Ring puckering of 3-cyclopentenone

Let x measure the puckering of the five-membered ring in 3-cyclopentenone (SMILES O=C1CC=CC1), as mass-weighted distance from planarity along a relaxed path, in units of 1.7 √u Å. In cm⁻¹, on the whole line,

H = −5.83 d²/dx² + V, V = 233.2x² + 49.1x⁴.

V was fitted to MP2/def2-TZVP energies for |x| ≤ 1.3 (rms error 0.7 cm⁻¹); the rounded numbers define H. Bound the lowest even and odd levels, E₀ and E₁, and their difference δ. All claims are about this model, not about experiment.

Bounds, including derived ones and any figure marked "at most", are rounded outwards (lower ones down, upper ones up). Widths, ratios and the percentage come from the printed numbers.

V has a single minimum, at x = 0, with harmonic quantum 73.74. A tangent to V as a function of x² is an oscillator that lies under it:

V ≈ −0.3142 + 241.056x² + 49.1(x² − 0.08)².

Dropping the last term gives E₀ ≥ 37.173, from −0.3142 + √(5.83·241.056). That falls short of the best upper bound below by 1.5% of the zero-point energy, 37.75. The tangent at x² = 0.2 gives E₁ ≥ 113.216, from −1.9640 + 3√(5.83·252.84).

Bazley and Fox keep part of what was dropped: R² ≥ RPR for any projector P. For that take

V = −33.01484 + 313.724x² + 49.1(x² − 0.82)².

Its oscillator has states |n⟩ at −33.01484 + 42.7669(2n + 1), and R = x² − 0.82 has ⟨n|R|n⟩ = 0.06816(2n + 1) − 0.82 and ⟨n + 2|R|n⟩ = 0.06816√((n + 1)(n + 2)). The rest of V is 49.1R². With P on the first N states of a given parity, only finitely many levels move. For N = 1, R|0⟩ = −0.7518|0⟩ + 0.09639|2⟩, so the even block is

[37.507, −3.558; −3.558, 181.276],

with lowest eigenvalue at least 37.41; the first unmoved even level is 351.9. The smaller of the two bounds E₀, and is already above the tangent bound. Upper ends in the table are Ritz values in the same N + 1 states.

N | E₀ | E₁ | δ | width/final δ | time
1 | [37.41, 37.75] | [113.7, 114.9] | [75.9, 77.5] | 0.021 | 8 ms
2 | [37.7408, 37.7452] | [114.852, 114.865] | [77.106, 77.125] | 0.00025 | 10 ms
3 | [37.745075, 37.745124] | [114.86360, 114.86407] | [77.11847, 77.11900] | 6.9×10⁻⁶ | 9 ms
4 | [37.7451214, 37.7451228] | [114.8640523, 114.8640566] | [77.118929, 77.118936] | 9.1×10⁻⁸ | 8 ms
5 | [37.745122643, 37.745122685] | [114.86405599, 114.86405650] | [77.118933, 77.118934] | 1.3×10⁻⁸ | 10 ms

The two brackets separate at N = 1. At N = 2 the lower bound on E₀ is off by at most 0.0044 and the upper one by at most 7.8×10⁻⁵. The last row also gives E₂ in [195.07420, 195.07422] and E₃ in [278.08140, 278.08143]. So the fundamental of 3-cyclopentenone is 1.046 times the harmonic one, and the next spacing, in [80.210143, 80.210165], is provably larger than δ.

With the same V and other masses, and R chosen afresh for each:

change | kinetic coefficient | N | E₀ | δ | lower end/77.118933
D for H throughout | 4.32 | 5 | [32.3912, 32.3913] | [66.007, 66.008] | 0.856
T for H throughout | 3.48 | 5 | [29.0144, 29.0145] | [59.025, 59.026] | 0.765

Gaps and ratios use the printed bounds unless stated. Intermediate decimals and uncertified values are each rounded from full precision. The final bounds are the row N = 5, and the worked block is the row N = 1.